Bose–Bose mixture on the anisotropic triangular lattice at filling 1/4 + 1/4

Each site of the infinite anisotropic triangular lattice (parallel chains, joined by zigzag bonds) holds any number of bosons a and b, with n = n_a + n_b. A site has 2 chain bonds and 4 zigzag bonds.
H = −Σ_chain K_ij − ½ Σ_zigzag K_ij + Σ u_i, with K_ij = a_i†a_j + b_i†b_j + h.c. and u = 2n_a(n_a − 1) + 2n_b(n_b − 1) + 6n_a n_b.
Bound e, the lowest energy per site at mean density ⟨n_a⟩ = 1/4 and ⟨n_b⟩ = 1/4.

Bounds and percentage ranges are rounded outwards (lower ends down, upper ends up). Gaps and other percentages come from the printed numbers.

Anderson's bound writes H as a sum of overlapping cluster Hamiltonians h, each at least its lowest level. A chemical potential handles the density: replacing u by v = u + 2.3n shifts e by 1.15. Each h conserves N = Σ n, so small N can be diagonalized (levels at or near the minimum are rounded down, to certified floors). For the tail of large N, h is bounded by a sum of one-site floors, since ±K_ij ≤ n_i + n_j, and minimizing over the composition gives u ≥ 2n² − 2n.
A chain bond has h = −K₁₂ + ¼(v₁ + v₂). On |a, b⟩, |ab, 0⟩ (symmetrized) it is [1.15, −2; −2, 2.65]. For N = 0…2 the lowest levels, with their (N_a, N_b), are 0, −0.4251 (1, 0), −0.412 (2, 0). For whole n the floor is 0.5n² − 0.925n ≥ 0.6n − 1.05 on each end, so h ≥ 0.6N − 2.1, which is at least −0.3 from N = 3 on.
A zigzag bond has 1/2 times the h of a chain bond.
So e ≥ −1.15 − 0.4251 + 2 × (−0.2126) ≥ −2.001.

For the star of bonds around a site, let h be 0.55u + 1.36n at the centre, plus the mean of 0.22u + 0.7n − K over its 2 chain neighbours, plus the mean of 0.23u + 0.65n − K over its 4 zigzag neighbours. For N = 0…7 the lowest levels, with their (N_a, N_b), are 0, −0.209 (1, 0), −0.324 (2, 0), −0.3766 (3, 0), −0.3767 (4, 0), −0.329 (5, 0), −0.236 (6, 0), −0.096 (7, 0), and none is below 0.090 from there to N = 12. For whole n the floor is 1.1n² − 1.74n ≥ 0.3n − 0.94 on the centre, 0.22n² − 0.37n ≥ 0.3n − 0.46 on each of 2 tips and 0.115n² − 0.2025n ≥ 0.3n − 0.545 on each of 4 tips, so h ≥ 0.3N − 4.04, which is at least −0.14 from N = 13 on. The stars add up to H with u replaced by u + 2.71n, so e ≥ −1.355 − 0.3767 ≥ −1.732.

Trial states bound e from above. The best Gutzwiller product of one-site states that was found without phase separation has probabilities P(0), P(1), … ≈ 0.554, 0.394, 0.050, 0.002, <0.001, … with |⟨a⟩| = 0.48 and |⟨b⟩| = 0.48. From its unrounded amplitudes, on-site energy 0.273 and hopping −1.865 give e ≤ −1.592. Products of clusters of 2 sites, holding 1/2 of the chain bonds, give −1.598. Those of 3 sites, holding 2/3 of the chain bonds, give −1.601. Separating the species, each at density 1/2, in a cluster product, gives 1/2 × (−1.654) + 1/2 × (−1.654), or e ≤ −1.654.

In the table, a cluster's bonds first have equal weights within a class, each with its share of its ends. Then each u, n_a, n_b and bond gets its own weight. The chemical potential is optimized for every entry. Sectors up to the listed N are certified one by one, on symmetric states, which hold the lowest level by Perron–Frobenius. Gaps from the reweighted bounds to −1.654 are relative to T = 1.90, the size of the hopping energy in the phase-separated state.
clusters | sites | N ≤ | states in the largest sector | e ≥ (equal) | e ≥ (reweighted) | gap | seconds
bonds | 2, 2 | 18 | 50 | −2.001 | −2.001 | 18% | 2
pairs of adjacent bonds of one class | 3, 3 | 5 | 32 | −1.827 | −1.827 | 9.1% | 0.4
triangles | 3 | 5 | 32 | −1.824 | −1.823 | 8.9% | 0.3
two triangles on one bond | 4, 4 | 6 | 200 | −1.813 | −1.811 | 8.3% | 1
stars | 7 | 12 | 33864 | −1.733 | −1.732 | 4.1% | 58

Once averaged over the lattice's symmetries, a state has the same ⟨n⟩, ⟨u⟩ and ⟨K⟩ throughout each class, and reweighting exploits that. The optimum of the equally weighted stars has these uncertified averages:
part | averages | its best share of the class's u or K
α: 1 site of degree 6 | ⟨n⟩ = 0.51, ⟨u⟩ = 0.211 | 0.55
β: 2 sites of degree 1 | ⟨n⟩ = 0.51, ⟨u⟩ = 0.188 | 0.22
γ: 4 sites of degree 1 | ⟨n⟩ = 0.47, ⟨u⟩ = 0.171 | 0.23
2 chain bonds α–β | ⟨K⟩ = 0.99 | 1.00
4 zigzag bonds α–γ | ⟨K⟩ = 0.94 | 1.00
After reweighting, ⟨u⟩ = 0.196 on sites, ⟨K⟩ = 0.97 on chain bonds and ⟨K⟩ = 0.96 on zigzag bonds. Leaving the weights of n or of u unoptimized gives −1.732 or −1.733. With all weights free, also making equivalent sites agree on every P(n) up to n = 4 adds nothing visible. At the reweighted optimum (−1.732) the 7-site cluster has N = 3 and 4 with weights 0.50 and 0.50. Thus −1.732 ≤ e ≤ −1.654, and the Gutzwiller bound is too high by 3.2% to 7.4% of T.

With the hopping scaled by s, using reweighted two triangles on one bond:
s | e ≥ | Gutzwiller e ≤
1/4 | −0.397 | −0.303
1/2 | −0.850 | −0.695
3/4 | −1.326 | −1.133
5/4 | −2.300 | −2.063
3/2 | −2.793 | −2.542
2 | −3.784 | −3.511
As e is concave in s, the true hopping energy at s = 1 is at least (−3.784 + 1.654)/1 = −2.13 and at most (−1.654 + 0.397)/0.75 = −1.676.